Three lower bounds compared for a quadratic-plus-sextic potential in three dimensions

A particle in three dimensions has H = −∇² + V with V = r⁶/2 + 2r² (ħ²/2m = 1). E₀ is its lowest energy with angular momentum ℓ = 2. Bound E₀ by a solvable potential, by a factorization and by Temple's inequality.

Bounds are rounded outwards (lower ones down, upper ones up), and energy variances are rounded up. Gaps, percentages and ratios of misses come from the rounded numbers as printed.

Writing ψ = r²Yf(r), with Y a spherical harmonic, makes f a radial function in 7 dimensions, with ∇²f = f″ + 6f′/r and weight r⁶.

The harmonic potential V₀ = 25r²/4 has levels eₙ = (5/2)(4n + 7). Since
  V − V₀ + 29/6 = r⁶/2 − 17r²/4 + 29/6 = (r² − 3/2)²(r²/2 + 3/16) + (21/16)(r² − 11/6)² ≥ 0
min–max gives E₀ ≥ 35/2 − 29/6 = 38/3.

For real W(r), integrating ‖f′ + Wf‖² by parts gives H = A†A + U, with A = d/dr + W and U = V + div W − W², where div W = W′ + 6W/r (it is enough to treat f that vanish near r = 0). As A†A ≥ 0, E₀ ≥ inf U, and a number lies under U if the difference can be written with no negative term. With W = br² + a, U = r⁶/2 − b²r⁴ + (2 − 2ab)r² + 8br − a² + 6a/r, and inf U is largest near a = 0.815 and b = 1.49. For W = 22r²/15 + 5/6,
  div W = 176r/15 + 5/r and W² = 484r⁴/225 + 22r²/9 + 25/36
  U = r⁶/2 − 484r⁴/225 − 4r²/9 + 176r/15 − 25/36 + 5/r
  r(U − 833/60) = r⁷/2 − 484r⁵/225 − 4r³/9 + 176r²/15 − 656r/45 + 5 = (r − 5/6)²[r(r − 4/3)²(r²/2 + 13r/6 + 6803/1800) + (3419/900)(r − 11/8)² + 11r/1440 + 1021/57600] + 731r²/38880 + 2687r/466560 ≥ 0
so E₀ ≥ 833/60 > 13.88.

Let E₁ be the next level in this sector. The harmonic potential V₀ = 9r² has levels eₙ = 3(4n + 7). Since
  V − V₀ + 81/8 = r⁶/2 − 7r² + 81/8 = (1/2)r²(r² − 2)² + 2(r² − 9/4)² ≥ 0
min–max gives E₁ ≥ 33 − 81/8 = 183/8. If E₁ ≥ ρ, then (H − E₀)(H − ρ) ≥ 0, so a state of mean energy η < ρ and variance σ² gives Temple's bounds η − σ²/(ρ − η) ≤ E₀ ≤ η.

For f = φ = e^(−3r²/2), (H − 21)f = (r⁶/2 − 7r²)φ. Averaging over the normalized φ², ⟨rⁿ⁺²⟩/⟨rⁿ⟩ = (n + 7)/6, so ⟨r²⟩ = 7/6, ⟨r⁴⟩ = 7/4, ⟨r⁶⟩ = 77/24, ⟨r⁸⟩ = 1001/144 and ⟨r¹²⟩ = 85085/1728. Then
  (f, (H − 21)f) = ⟨r⁶/2 − 7r²⟩ = 77/48 − 49/6 = −105/16
  ‖(H − 21)f‖² = ⟨r¹²/4 − 7r⁸ + 49r⁴⟩ = 85085/6912 − 7007/144 + 343/4 = 341453/6912
so η = 21 − 105/16 = 231/16 and σ² = 341453/6912 − (105/16)² < 6.34. Thus E₀ ≥ 231/16 − 6.34/(183/8 − 231/16) > 13.68.

So 13.88 ≤ E₀ ≤ 14.44, a gap of 4.0% of the height above the bottom of the well. Numerically (uncertified) E₀ ≈ 14.065. On the same scale the lower bounds 12.66, 13.88 and 13.68 miss it by 10%, 1.3% and 2.7%, and the upper by 2.7%. Here the factorization comes 0.385/0.185 ≈ 2.1 times closer than Temple's inequality.